Which occupied and virtual blocks of T1 and T2 matter: two C–H σ bonds and one Si–C σ bond of the molecule C[SiH2]SC

The molecule C₂H₈SSi (SMILES C[SiH2]SC, with its heavy atoms numbered from the left). Bond lengths in Å: C1–Si 1.89; C1–H6, C1–H7 1.09. We keep 6 electrons in 6 localized RHF/6-31G orbitals, and freeze the other 44. Filled in the mean field: 1 = σ(C1–H6), 2 = σ(C1–H7), 3 = σ(C1–Si). Empty: 4 = σ*(C1–Si), 5 = σ*(C1–H6), 6 = σ*(C1–H7).

H = Σ h_pq E_pq + ½ Σ (pq|rs)(E_pq E_rs − δ_qr E_ps), where E_pq = a_p†a_q + b_p†b_q, and a and b annihilate up and down electrons. Our bounds are for this finite model, defined by these rounded integrals, with h_pq = h_qp, (pq|rs) = (qp|rs) = (rs|pq) and all others zero. Repulsion integrals under 15 were replaced by their mean field. All energies are in millihartree.
h11 = −2916, h22 = −2916, h33 = −2741, h44 = −1872, h55 = −2061, h66 = −2061, h12 = −147, h13 = −151, h14 = −40, h15 = −329, h16 = −53, h23 = −151, h24 = −40, h25 = −53, h26 = −329, h34 = −462, h35 = −15, h36 = −15, h45 = 11, h46 = 11, h56 = 42
(11|11) = 672, (11|22) = 409, (11|33) = 399, (11|44) = 358, (11|55) = 629, (11|66) = 415, (22|22) = 672, (22|33) = 399, (22|44) = 358, (22|55) = 415, (22|66) = 629, (33|33) = 579, (33|44) = 479, (33|55) = 401, (33|66) = 401, (44|44) = 440, (44|55) = 362, (44|66) = 362, (55|55) = 637, (55|66) = 420, (66|66) = 637
(12|12) = 19, (13|13) = 21, (14|14) = 15, (15|15) = 156, (16|16) = 20, (23|23) = 21, (24|24) = 15, (25|25) = 20, (26|26) = 156, (34|34) = 111, (35|35) = 20, (36|36) = 20, (45|45) = 16, (46|46) = 16, (56|56) = 20
(11|12) = 22, (11|13) = 24, (11|25) = 26, (11|26) = 94, (11|34) = 105, (11|35) = 25, (11|36) = −17, (11|46) = −22, (22|12) = 22, (22|15) = 94, (22|16) = 26, (22|23) = 24, (22|34) = 105, (22|35) = −17, (22|36) = 25, (22|45) = −22, (33|13) = 22, (33|14) = 20, (33|15) = 89, (33|23) = 22, (33|24) = 20, (33|26) = 89, (33|34) = 72, (33|56) = −21, (44|15) = 80, (44|26) = 80, (44|34) = 51, (55|12) = 15, (55|13) = 15, (55|15) = −20, (55|25) = 20, (55|26) = 99, (55|34) = 111, (55|35) = 17, (55|46) = −18, (66|12) = 15, (66|15) = 99, (66|16) = 20, (66|23) = 15, (66|26) = −20, (66|34) = 111, (66|36) = 17, (66|45) = −18
(12|16) = 17, (12|25) = 17, (12|56) = 16, (13|14) = 15, (13|35) = 18, (15|26) = 40, (15|34) = 45, (16|25) = 15, (16|56) = 18, (23|24) = 15, (23|36) = 18, (25|56) = 18, (26|34) = 45, (35|45) = 16, (36|46) = 16

We want the energy E of the lowest singlet to within 0.1, using only some blocks of the three-index conditions. A block takes each factor from one class of the mean field's orbitals: occupied (o), {1,2,3}; virtual (v), {4,5,6}. The variational 2-RDM (two-electron reduced density matrix) lower bound, or bootstrap, is a semidefinite program. Its unknowns are the one- and two-body moments (expectation values), and it minimizes ⟨H⟩ under conditions that the true state meets. The moments that it finds, the minimizer, need not be those of any state. They can be taken real, and averaged over spin rotations. We start with the sum rules ⟨N⟩ = 6, ⟨E_pq N⟩ = 6⟨E_pq⟩ and ⟨S²⟩ = 0, and with ⟨O†O⟩ ≥ 0 for every O that removes two electrons (the P condition), adds two (Q) or moves one (G). At each step we try further conditions, shortlist them, and from that list keep the cheapest that meets the target, or else the cheapest that gains at least nine tenths as much as the best. A new block can be a matrix of its own, or share one with other blocks, which adds the entries between them. If it joins the last matrix that we kept, we count only the rise in cost.

For orbital 1, say, α1 = a1†a1, β1 = b1†b1, α1′ = 1 − α1, n1 = E11, m1 = 2 − n1, S1 is its spin, and d1 projects on double occupation. A configuration lists the number of electrons in each orbital. The upper bound comes from a trial state, here the lowest singlet eigenvector, at −10564.181. Its main configurations, with their weights rounded down, are 222000 97.2%, 022020 0.76%, 202002 0.76%, 220200 0.65%, 121110 0.16%, 211101 0.16%. Numbers are computed in floating point unless they are called proved. Proved bounds are rounded outwards. Unproved energies and gains can be off by 1 in their last digit, as we round them so that they add up. Working uses the printed numbers, an expectation value given without working uses the unrounded moments, and a 0 may be a small number rounded.

Step 1. P, Q and G give −10567.092, which leaves a gap of 2.911. We show a few of the moments, rounded, in units of 10⁻⁴. We mostly pick ones that differ a lot from the trial state's, or that a test below depends on.
moment | meaning | trial state | minimizer
d5 | σ*(C1–H6) doubly occupied | 81 | 93
m1n6 | holes in σ(C1–H6) times electrons in σ*(C1–H7) | 18 | 94
m3n4 | holes in σ(C1–Si) times electrons in σ*(C1–Si) | 305 | 343
n5n6 | electrons in σ*(C1–H6) times electrons in σ*(C1–H7) | 15 | 99
E51² | a pair from σ(C1–H6) to σ*(C1–H6) | −1759 | −1864
E54² | a pair from σ*(C1–Si) to σ*(C1–H6) | 29 | 70
E12E65 | electrons from σ(C1–H7) to σ(C1–H6) and from σ*(C1–H6) to σ*(C1–H7) | −125 | −161
Against the trial state, the minimizer changes the terms of H that move no electrons by +3.69. Among the others, it saves most on moving a pair from σ(C1–H6) to σ*(C1–H6) (−1.64), then a pair from σ(C1–H7) to σ*(C1–H7) (−1.64), then a pair from σ(C1–Si) to σ*(C1–Si) (−0.61).
With K = n4 + n5 + n6 electrons excited, ⟨K(K − 1)⟩/⟨K⟩ would be 1 for double excitations alone. It is 1.04 in the trial state and 1.73 in the minimizer, whose excitations come in larger bunches.

To find the numbered tests, we scan thousands of simple three-index inequalities at the minimizer, and pick a few that it breaks, favouring short ones with a large estimated gain.

Erdahl's T2 condition is ⟨O†O + OO†⟩ ≥ 0 for any sum O of products of a creator followed by two annihilators. The three-body terms cancel.
(1) This tests the amplitude for moving two electrons from σ(C1–H7) and σ*(C1–H6) to σ(C1–H6) and σ*(C1–H7) with the T2 operators u = b5†a1a5, v = b5†a2a6 and w = b6†a2a5, writing (u,v) for ⟨u†v + vu†⟩.
(u,u) = ⟨α1α5β5′ + α1′α5′β5⟩ = ⟨½ n5 − d5 + ⅔ S1·S5⟩ = ½(205) − 93 + ⅔(−14) ≈ 0.2
(v,v) = ⟨α2β5′α6 + α2′β5α6′⟩ = ⟨½ n6 + ¼ m2n5 − ¼ m2n6 − ¼ n5n6 + ⅓ S2·S5 + ⅓ S2·S6 + ⅓ S5·S6⟩ = ½(205) + ¼(94) − ¼(387) − ¼(99) + ⅓(13) + ⅓(−14) + ⅓(−13) ≈ −0.2, which is already impossible
(w,w) = ⟨α2α5β6′ + α2′α5′β6⟩ = ⟨½ n5 − ¼ m2n5 + ¼ m2n6 − ¼ n5n6 + ⅓ S2·S5 + ⅓ S2·S6 + ⅓ S5·S6⟩ = ½(205) − ¼(94) + ¼(387) − ¼(99) + ⅓(13) + ⅓(−14) + ⅓(−13) ≈ 146
(u,v) = ⟨a2†a6†a5a1⟩ = ⟨⅙ E21E65 − ⅙ E61E25⟩ = ⅙(−12) − ⅙(−7) ≈ −0.8
(u,w) = ⟨−a1†b6†b5a2⟩ = ⟨−⅓ E12E65 − ⅙ E62E15⟩ = −⅓(−161) − ⅙(118) = 34
(v,w) = ⟨−a6†b6†b5a5⟩ = ⟨−½ E65²⟩ = −½(36) = −18
For O = 5u − 2v − w, (O,O) = 25(0.2) + 4(−0.2) + 146 − 20(−0.8) − 10(34) + 4(−18) ≈ −246, which is impossible. The trial state gives 18.9.

T1 is like T2, but for products of three annihilators.
(2) This tests the amplitude for moving a pair from σ*(C1–Si) to σ*(C1–H6) with the T1 operators u = a3a4b4, v = a3a5b5 and w = a3a6b6.
(u,u) = ⟨α3α4β4 + α3′α4′β4′⟩ = ⟨½ m3 + d4 − ½ m3n4⟩ = ½(187) + 79 − ½(343) = 1
(v,v) = ⟨α3α5β5 + α3′α5′β5′⟩ = ⟨½ m3 + d5 − ½ m3n5⟩ = ½(187) + 93 − ½(86) = 143.5
(w,w) = ⟨α3α6β6 + α3′α6′β6′⟩ = ⟨½ m3 + d6 − ½ m3n6⟩ = ½(187) + 93 − ½(86) = 143.5
(u,v) = ⟨a5†b5†b4a4⟩ = ⟨½ E54²⟩ = ½(70) = 35
(u,w) = ⟨a6†b6†b4a4⟩ = ⟨½ E64²⟩ = ½(70) = 35
(v,w) = ⟨a6†b6†b5a5⟩ = ⟨½ E65²⟩ = ½(36) = 18
For O = 7u − v − w, (O,O) = 49(1) + 143.5 + 143.5 − 14(35) − 14(35) + 2(18) = −608, which is impossible. The trial state gives 128.

A condition's cost is its number of Lagrange multipliers: one for an equation or inequality, and r(r + 1)/2 for each spin block with r rows, which makes 2034 for P, Q and G. Its least eigenvalue is that of its matrix at the current minimizer, in the moments' units, with a row for each distinct product of operators. Its gain is the rise in the bound when we add it and solve again.
condition | cost | least eigenvalue | gain
T1 on ooo | 37 | 9757 | 0.000
T1 on oov | 423 | −20 | 1.526
T1 on ovv | 423 | −18 | 1.462
T1 on vvv | 37 | 9757 | 0.000
T2 on o†oo | 423 | −1.1 | 0.001
T2 on o†ov | 1863 | −20 | 1.540
T2 on o†vv | 423 | 9744 | 0.000
T2 on v†oo | 423 | 9747 | 0.000
T2 on v†ov | 1863 | −25 | 1.538
T2 on v†vv | 423 | −0.80 | 0.000
We keep T1 on oov, and the gap falls to 1.385.

Step 2.
moment | meaning | trial state | minimizer
d5 | σ*(C1–H6) doubly occupied | 81 | 86
m1m2 | holes in σ(C1–H6) times holes in σ(C1–H7) | 15 | 65
m1n6 | holes in σ(C1–H6) times electrons in σ*(C1–H7) | 18 | 64
E51² | a pair from σ(C1–H6) to σ*(C1–H6) | −1759 | −1804
E12E65 | electrons from σ(C1–H7) to σ(C1–H6) and from σ*(C1–H6) to σ*(C1–H7) | −125 | −144
⟨K(K − 1)⟩/⟨K⟩ is 1.46, against 1.04 in the trial state.

(3) This tests the amplitude for moving two electrons from σ(C1–H7) and σ*(C1–H6) to σ(C1–H6) and σ*(C1–H7) with the T2 operators u = b5†a1a5, v = b6†a1a6 and w = b6†a2a5.
(u,u) = ⟨α1α5β5′ + α1′α5′β5⟩ = ⟨½ n5 − d5 + ⅔ S1·S5⟩ = 3
(v,v) = ⟨α1α6β6′ + α1′α6′β6⟩ = ⟨½ n6 − d6 + ⅔ S1·S6⟩ = 17
(w,w) = ⟨α2α5β6′ + α2′α5′β6⟩ = ⟨½ n5 − ¼ m2n5 + ¼ m2n6 − ¼ n5n6 + ⅓ S2·S5 + ⅓ S2·S6 + ⅓ S5·S6⟩ = 156
(u,v) = ⟨−a5†b6†b5a6⟩ = ⟨⅔ S5·S6⟩ = −3
(u,w) = ⟨−a1†b6†b5a2⟩ = ⟨−⅓ E12E65 − ⅙ E62E15⟩ = 26
(v,w) = ⟨a1†a6†a5a2⟩ = ⟨⅙ E12E65 − ⅙ E62E15⟩ = −46
For O = 3u − 2v − w, (O,O) = 9(3) + 4(17) + 156 − 12(−3) − 6(26) + 4(−46) = −53, which is impossible. The trial state gives 14.8.

(4) This tests the amplitude for moving two electrons from σ(C1–H7) and σ*(C1–H6) to σ(C1–H6) and σ*(C1–H7) with the T1 operators u = a1a5b6, v = a1b5a6 and w = a2a5b5.
(u,u) = ⟨α1α5β6 + α1′α5′β6′⟩ = ⟨½ m1 − ¼ m1n5 − ¼ m1n6 + ¼ n5n6 + ⅓ S1·S5 − ⅓ S1·S6 − ⅓ S5·S6⟩ = ½(201) − ¼(365) − ¼(64) + ¼(54) + ⅓(−16) − ⅓(5) − ⅓(−5) ≈ 1.4
(v,v) = ⟨α1β5α6 + α1′β5′α6′⟩ = ⟨½ m1 − ¼ m1n5 − ¼ m1n6 + ¼ n5n6 − ⅓ S1·S5 + ⅓ S1·S6 − ⅓ S5·S6⟩ = ½(201) − ¼(365) − ¼(64) + ¼(54) − ⅓(−16) + ⅓(5) − ⅓(−5) ≈ 15.4
(w,w) = ⟨α2α5β5 + α2′α5′β5′⟩ = ⟨½ m2 + d5 − ½ m2n5⟩ = ½(201) + 86 − ½(64) = 154.5
(u,v) = ⟨−a5†b6†b5a6⟩ = ⟨⅔ S5·S6⟩ = ⅔(−5) ≈ −3.3
(u,w) = ⟨a1†b6†b5a2⟩ = ⟨⅓ E12E65 + ⅙ E62E15⟩ = ⅓(−144) + ⅙(133) ≈ −25.8
(v,w) = ⟨−a1†a6†a5a2⟩ = ⟨−⅙ E12E65 + ⅙ E62E15⟩ = −⅙(−144) + ⅙(133) ≈ 46
For O = 7u − 3v + 2w, (O,O) = 49(1.4) + 9(15.4) + 4(154.5) − 42(−3.3) + 28(−25.8) − 12(46) ≈ −311, which is impossible. The trial state gives 110.

From here on we list a block on its own only if its least eigenvalue is negative, and among the six lowest for single blocks. We try only a few shared matrices: up to five that add a block to the last matrix that we kept and, from step 3, up to two that pair new blocks of the other type, T1 or T2. Where there are more to choose from, we compare their least eigenvalues, and favour low ones. We solve with 12 conditions, and list 6.
condition | cost | least eigenvalue | gain
T1 on ovv | 423 | −7.8 | 0.225
T2 on o†ov | 1863 | −4.4 | 0.212
T2 on v†ov | 1863 | −5.6 | 0.307
T1 on oov and ooo in one matrix | 262 | −1.9 | 0.073
T1 on oov and ovv in one matrix | 1233 | −13 | 0.677
T1 on oov and vvv in one matrix | 262 | −2.8 | 0.276
We keep T1 on oov and ovv in one matrix, and the gap falls to 0.708.

Step 3.
moment | meaning | trial state | minimizer
m1n6 | holes in σ(C1–H6) times electrons in σ*(C1–H7) | 18 | 37
m2n5 | holes in σ(C1–H7) times electrons in σ*(C1–H6) | 18 | 37
n5n6 | electrons in σ*(C1–H6) times electrons in σ*(C1–H7) | 15 | 38
E51² | a pair from σ(C1–H6) to σ*(C1–H6) | −1759 | −1784
E62² | a pair from σ(C1–H7) to σ*(C1–H7) | −1759 | −1784
⟨K(K − 1)⟩/⟨K⟩ is 1.21, against 1.04 in the trial state.

We solve with 12 conditions, and list 6.
condition | cost | least eigenvalue | gain
T2 on o†ov | 1863 | −1.3 | 0.050
T2 on v†ov | 1863 | −1.9 | 0.071
T1 on oov, ovv and ooo in one matrix | 487 | −2.1 | 0.171
T1 on oov, ovv and vvv in one matrix | 487 | −1.5 | 0.131
T2 on o†ov and v†vv in one matrix | 3987 | −3.2 | 0.143
T2 on o†oo and v†ov in one matrix | 3987 | −2.8 | 0.158
We keep T1 on oov, ovv and ooo in one matrix, and the gap falls to 0.537.

Step 4.
moment | meaning | trial state | minimizer
d5 | σ*(C1–H6) doubly occupied | 81 | 83
m1n6 | holes in σ(C1–H6) times electrons in σ*(C1–H7) | 18 | 30
n5n6 | electrons in σ*(C1–H6) times electrons in σ*(C1–H7) | 15 | 30
E12E65 | electrons from σ(C1–H7) to σ(C1–H6) and from σ*(C1–H6) to σ*(C1–H7) | −125 | −132
E51E62 | electrons from σ(C1–H6) to σ*(C1–H6) and from σ(C1–H7) to σ*(C1–H7) | −491 | −536
Against the trial state, the minimizer changes the terms of H that move no electrons by +1.17. Among the others, it saves most on moving two electrons from σ(C1–H6) and σ(C1–H7) to σ*(C1–H6) and σ*(C1–H7) (−0.32), then a pair from σ(C1–Si) to σ*(C1–Si) (−0.28), then a pair from σ(C1–H6) to σ*(C1–H6) (−0.26).

(5) This tests the amplitude for moving two electrons from σ(C1–H7) and σ*(C1–H6) to σ(C1–H6) and σ*(C1–H7) with the T2 operators u = b5†a1a5, v = b6†a1a6 and w = b6†a2a5.
(u,u) = ⟨α1α5β5′ + α1′α5′β5⟩ = ⟨½ n5 − d5 + ⅔ S1·S5⟩ = ½(193) − 83 + ⅔(−16) ≈ 2.8
(v,v) = ⟨α1α6β6′ + α1′α6′β6⟩ = ⟨½ n6 − d6 + ⅔ S1·S6⟩ = ½(193) − 83 + ⅔(4) ≈ 16.2
(w,w) = ⟨α2α5β6′ + α2′α5′β6⟩ = ⟨½ n5 − ¼ m2n5 + ¼ m2n6 − ¼ n5n6 + ⅓ S2·S5 + ⅓ S2·S6 + ⅓ S5·S6⟩ = ½(193) − ¼(30) + ¼(350) − ¼(30) + ⅓(4) + ⅓(−16) + ⅓(−8) ≈ 162
(u,v) = ⟨−a5†b6†b5a6⟩ = ⟨⅔ S5·S6⟩ = ⅔(−8) ≈ −5.3
(u,w) = ⟨−a1†b6†b5a2⟩ = ⟨−⅓ E12E65 − ⅙ E62E15⟩ = −⅓(−132) − ⅙(129) = 22.5
(v,w) = ⟨a1†a6†a5a2⟩ = ⟨⅙ E12E65 − ⅙ E62E15⟩ = ⅙(−132) − ⅙(129) = −43.5
For O = 5u − v − w, (O,O) = 25(2.8) + 16.2 + 162 − 10(−5.3) − 10(22.5) + 2(−43.5) = −10.8, which is impossible. The trial state gives 5.1.

We solve with 10 conditions, and list 5.
condition | cost | least eigenvalue | gain
T2 on o†ov | 1863 | −0.88 | 0.035
T2 on v†ov | 1863 | −1.3 | 0.044
T1 on oov, ovv, ooo and vvv in one matrix | 552 | −0.80 | 0.038
T2 on o†vv and v†ov in one matrix | 3987 | −2.0 | 0.072
T2 on o†ov and v†vv in one matrix | 3987 | −1.9 | 0.069
We keep T2 on o†vv and v†ov in one matrix, and the gap falls to 0.465.

Step 5.
moment | meaning | trial state | minimizer
m3n5 | holes in σ(C1–Si) times electrons in σ*(C1–H6) | 24 | 31
m3n6 | holes in σ(C1–Si) times electrons in σ*(C1–H7) | 24 | 31
n5n6 | electrons in σ*(C1–H6) times electrons in σ*(C1–H7) | 15 | 22
E43² | a pair from σ(C1–Si) to σ*(C1–Si) | −1627 | −1650
E51E62 | electrons from σ(C1–H6) to σ*(C1–H6) and from σ(C1–H7) to σ*(C1–H7) | −491 | −533

We solve with 9 conditions, and list 4.
condition | cost | least eigenvalue | gain
T2 on o†vv, v†ov and o†oo in one matrix | 2934 | −1.1 | 0.106
T2 on o†vv, v†ov and o†ov in one matrix | 7209 | −2.7 | 0.094
T2 on o†vv, v†ov and v†oo in one matrix | 2934 | −0.38 | 0.025
T2 on o†vv, v†ov and v†vv in one matrix | 2934 | −0.80 | 0.026
We keep T2 on o†vv, v†ov and o†oo in one matrix, and the gap falls to 0.359.

Step 6.
moment | meaning | trial state | minimizer
m1 | holes in σ(C1–H6) | 189 | 193
m2 | holes in σ(C1–H7) | 189 | 193
n5 | electrons in σ*(C1–H6) | 189 | 192
E51² | a pair from σ(C1–H6) to σ*(C1–H6) | −1759 | −1773
E62² | a pair from σ(C1–H7) to σ*(C1–H7) | −1759 | −1773

We solve with 7 conditions, and list 3.
condition | cost | least eigenvalue | gain
T2 on o†vv, v†ov, o†oo and o†ov in one matrix | 8910 | −4.2 | 0.283
T2 on o†vv, v†ov, o†oo and v†oo in one matrix | 3744 | −0.47 | 0.029
T2 on o†vv, v†ov, o†oo and v†vv in one matrix | 3744 | −0.65 | 0.085
We keep T2 on o†vv, v†ov, o†oo and o†ov in one matrix, and the gap falls to 0.076.

T2′ extends T2 by letting each of its two squares add its own single annihilators, on any of the same orbitals, to O.
These six additions cost 17974, and meet the target. Leaving out each matrix in turn would lose 0.040 and 0.461. For comparison, P, Q and G would leave 0.499 with all of T1 at a cost of 2695, or 0.046 with all of T2′ at a cost of 30201.

For the conditions that we kept, the Lagrange multipliers write H as a constant plus terms with nonnegative expectation values (a sum-of-squares certificate, too long to print). Rounding them and the trial state, checking in exact arithmetic and rounding the result outwards proves −10564.258 ≤ E ≤ −10564.181.
Evaluating the certificate in the trial state shows where the remaining gap is, rounded so as to add up: 0.001 in P, 0.030 in G, 0.009 in T1 on oov, ovv and ooo in one matrix and 0.036 in T2 on o†vv, v†ov, o†oo and o†ov in one matrix. The other condition has under 0.001.